Ising model on the square lattice, with J₁, J₃ and J₄

The infinite square lattice consists of the integer points (x, y), with metric R² = x² + y². Each site has a spin σ = ±1, and H = Σ J σᵢσⱼ, counting each pair once, with couplings labelled by symmetry class.

class | R² | example | pairs per site
1 | 1 | (0,0) to (1,0) | 2
3 | 4 | (0,0) to (2,0) | 2
4 | 5 | (0,0) to (2,1) | 4

Bound the ground-state energy per site, E₀, for (J₁, J₃, J₄) = (3, −1, −1), (−3, 1, 2) and (8, 7, −2).

With spatial averages C = ⟨σᵢσⱼ⟩, the energy per site is E = 2J₁C₁ + 2J₃C₃ + 4J₄C₄. An inequality that holds in every state of a small cluster can be averaged over all the cluster's symmetry images. That makes it a linear constraint on these moments in any configuration, periodic or not. Below, a, b, c, … are the values on a cluster's sites, in order, and brackets give the classes of their pairs. Each step adds a constraint that the last optimum violates, and minimizes E again. The steps were picked from a wider search, with the final certificate known.

For (3, −1, −1), E = 6C₁ − 2C₃ − 4C₄. Term by term, E ≥ −12 at the moments (C₁, C₃, C₄) = (−1, 1, 1).
On the right triangle a (0,0), b (2,0), c (0,1) [ac in class 1; ab in 3; bc in 4], ⟨(a−b+c)²⟩ = 3 + 2C₁ − 2C₃ − 2C₄ ≥ 1, as the sum is odd, so L₁ = 1 + C₁ − C₃ − C₄ ≥ 0. It was −2 at the last optimum; now linear programming gives E ≥ −8 at (−1, −1, 1).
On the straight row a (0,0), b (1,0), c (2,0) [ab, bc in 1; ac in 3], (a+b+c)² ≥ 1 gives L₂ = 1 + 2C₁ + C₃ ≥ 0. It was −2; now E ≥ −16/3 at (−1/3, −1/3, 1).
On (0,0), (2,0), (1,2) [ab in 3; ac, bc in 4], (a+b−c)² ≥ 1 gives L₃ = 1 + C₃ − 2C₄ ≥ 0. It was −4/3; now E ≥ −5 at (−1/2, 0, 1/2).
The certificate is E + 5 = (7/2)L₁ + (5/4)L₂ + (1/4)L₃, in which no term is negative. From above, a search of periodic cells suggests σ = −1 only where 2x + y ≡ 0, 1 mod 4 (4-site cell). Per cell 6 of 8, 4 of 8 and 4 of 16 pairs are antiparallel, which matches the optimum, so E₀ = −5.
Relative to the ordering energy (a uniformly random configuration’s energy minus this one’s), 5, the gap went 140%, 60%, 6.7%, 0, and dropping one constraint reopens it to 140% (L₁), 33% (L₂) or 6.7% (L₃). For general couplings the multipliers are (J₁ − 2J₃ − 2J₄)/2 on L₁, (3J₁ + 2J₃ + 2J₄)/4 on L₂ and (2J₃ − J₁ − 6J₄)/4 on L₃. Varying J₄ alone, the proof holds for −7/2 ≤ J₄ ≤ −5/6. Below −7/2 the structure is beaten by σ = +1 everywhere, with moments (1, 1, 1). Above −5/6 it is beaten by σ = −1 only where x + y ≡ 0 mod 2 (2-site √2×√2 cell), with moments (−1, 1, −1).

For (−3, 1, 2), E = −6C₁ + 2C₃ + 8C₄. With L₁ to L₃, E ≥ −16 at (1, −1, −1).
On the sites of L₂, (a−b+c)² ≥ 1 gives L₄ = 1 − 2C₁ + C₃ ≥ 0. It was −2; now E ≥ −12 at (1, 1, −1).
On the sites of L₁, (b+c−a)² ≥ 1 gives L₅ = 1 − C₁ − C₃ + C₄ ≥ 0. It was −2; now E ≥ −32/3 at (1/3, −1/3, −1).
On the sites of L₃, (a+b+c)² ≥ 1 gives L₆ = 1 + C₃ + 2C₄ ≥ 0. It was −4/3; now E ≥ −7 at (1/2, 0, −1/2).
The certificate is E + 7 = (7/4)L₄ + (5/2)L₅ + (11/4)L₆. Take σ = −1 only where y ≡ 0, 1 mod 4 (4-site cell). Per cell 2 of 8, 4 of 8 and 12 of 16 pairs are antiparallel, which matches the optimum, so E₀ = −7.
Relative to the ordering energy, 7, the gap went 129%, 71%, 52%, 0, and dropping one constraint reopens it to 33% (L₄), 71% (L₅) or 52% (L₆). As C₁ = 1/2 − (3/8)L₄ − (1/4)L₅ + (1/8)L₆, any configuration within ε of E₀ has 1/2 − (3/14)ε ≤ C₁ ≤ 1/2 + (1/22)ε.

For (8, 7, −2), E = 16C₁ + 14C₃ − 8C₄. With L₁ to L₆, E ≥ −14 at (0, −1, 0).
The certificate is E + 14 = 8L₂ + 4L₃ + 2(1 + C₃). Take σ = −1 only where x − y ≡ 0, 1 mod 4 (4-site cell). Per cell 4 of 8, 8 of 8 and 8 of 16 pairs are antiparallel, which matches the optimum, so E₀ = −14.
Relative to the ordering energy, 14, dropping one constraint reopens the gap to 114% (L₂) or 57% (L₃). For general couplings the multipliers are J₁ on L₂, −2J₄ on L₃ and 2J₃ + 2J₄ − J₁ on (1 + C₃). Varying J₄ alone, the proof holds for −3 ≤ J₄ ≤ 0. Below −3 the structure is beaten by σ = −1 only where 2x + y ≡ 0, 1 mod 4 (4-site cell), with moments (−1/2, 0, 1/2).

The searches whose results were kept took 0.5 s.